A quantum dot with 10 nuclei, in a field

An electron spin 1/2 has H = 1000 Sᶻ + Σ A S·I (model values, MHz) with 4 × ⁷¹Ga (I = 3/2, A = 24) and 6 × ⁷¹Ga (I = 3/2, A = 12). Bound the lowest energy E at M = Sᶻ + Σ Iᶻ = −13/2, 1/2 and 21/2.

Bounds are rounded outwards (lower ones down, upper ones up), and the pieces' minima and the coefficients in Hψ/ψ are rounded down. Gains and percentages come from the printed bounds.

A star of bonds has no sign problem, so by Perron–Frobenius each group's total spin K is maximal in the lowest state, K = (6, 9). Give each a piece A S·K + βSᶻ − μm, with m = Sᶻ + Kᶻ. These sum to H − μM if Σβ = 1000 + μ, and then E ≥ μM + the sum of their minima. Their lower Breit–Rabi levels are −A/4 − μm − ½√(A²(K+½)² + 2Aβm + β²), or AK/2 ± β/2 − μm in the stretched states m = ±(K+½). With μ = 0, β = (637, 363) gives E ≥ −392.741 − 236.890 = −629.631 at every M.

Barta's bound is E ≥ min Hψ/ψ for any ψ > 0, with the off-diagonal elements made negative. View a group as 2K qubits with n up, and take ψ = Π zⁿ. To the diagonal energy, flip-flops add −Σ|A|z(2K − n)/2 with the electron up, and −Σ|A|n/(2z) with it down.

M = −13/2. The basis state Sᶻ = −1/2, Kᶻ = (3, −9) gives E ≤ −(1000 + 24×3 − 12×9)/2 = −482. With μ = −11 the minima are:
  A = 24, β = 762, at m = 5/2: −6 + 27.5 − ½√(156² + 91440 + 762²) ≥ −395.759
  A = 12, β = 227, at m = −19/2 (stretched): 54 − 113.5 − 104.5 ≥ −164.000
So E ≥ −395.759 − 164.000 + 71.5 = −488.259. With z = (6.09, 0.753), Hψ/ψ is at least:
  electron up, Σn = 8: −584.284 + 85.08n₁ + 10.518n₂, least at (0, 8): −500.14
  electron down, Σn = 9: −374 − 13.971n₁ − 13.969n₂, least at (9, 0): −499.739
So E ≥ −500.14 by Barta. Diagonalizing 19 states certifies [−488.1936, −488.1935], with ⟨Kᶻ⟩ ≈ (2.83, −8.83).

M = 1/2. The basis state Sᶻ = −1/2, Kᶻ = (6, −5) gives E ≤ −(1000 + 24×6 − 12×5)/2 = −542. With μ = −6.54 the minima are:
  A = 24, β = 365.46, at m = 11/2: −6 + 35.97 − ½√(156² + 96481.44 + 365.46²) ≥ −222.210
  A = 12, β = 628, at m = −11/2: −3 − 35.97 − ½√(114² − 82896 + 628²) ≥ −323.788
So E ≥ −222.210 − 323.788 − 3.27 = −549.268. With z = (6.26, 7.23), Hψ/ψ is at least:
  electron up, Σn = 15: −1308.28 + 87.12n₁ + 49.38n₂, least at (0, 15): −567.58
  electron down, Σn = 16: −374 − 13.917n₁ − 6.83n₂, least at (12, 4): −568.324
So E ≥ −568.324 by Barta. Diagonalizing 26 states certifies [−546.474, −546.473], with ⟨Kᶻ⟩ ≈ (5.80, −4.80).

M = 21/2. The basis state Sᶻ = −1/2, Kᶻ = (6, 5) gives E ≤ −(1000 + 24×6 + 12×5)/2 = −602. With μ = −5.4 the minima are:
  A = 24, β = 404, at m = 11/2: −6 + 29.7 − ½√(156² + 106656 + 404²) ≥ −247.505
  A = 12, β = 590.6, at m = 9/2: −3 + 24.3 − ½√(114² + 63784.8 + 590.6²) ≥ −304.886
So E ≥ −247.505 − 304.886 − 56.7 = −609.091. With z = (19.6, 40.2), Hψ/ψ is at least:
  electron up, Σn = 25: −6790 + 247.2n₁ + 247.2n₂, least at (12, 13): −610
  electron down, Σn = 26: −374 − 12.613n₁ − 6.15n₂, least at (12, 14): −611.456
So E ≥ −611.456 by Barta. Diagonalizing 11 states certifies [−606.0418, −606.0417], with ⟨Kᶻ⟩ ≈ (5.90, 5.09).

Each bound's distance from the upper end of E's enclosure, relative to that end's gain below the basis state. The last two bounds optimize a log ψ that is quadratic in the n's:
M | gain | pieces | Barta | quadratic, lower | quadratic, upper
−13/2 | 6.1935 | 1.1% | 193% | −488.1978 (0.069%) | −488.1934 (<0.01%)
1/2 | 4.473 | 62% | 489% | −549.01 (57%) | −546.437 (0.80%)
21/2 | 4.0417 | 75% | 134% | −606.83 (20%) | −606.0337 (0.20%)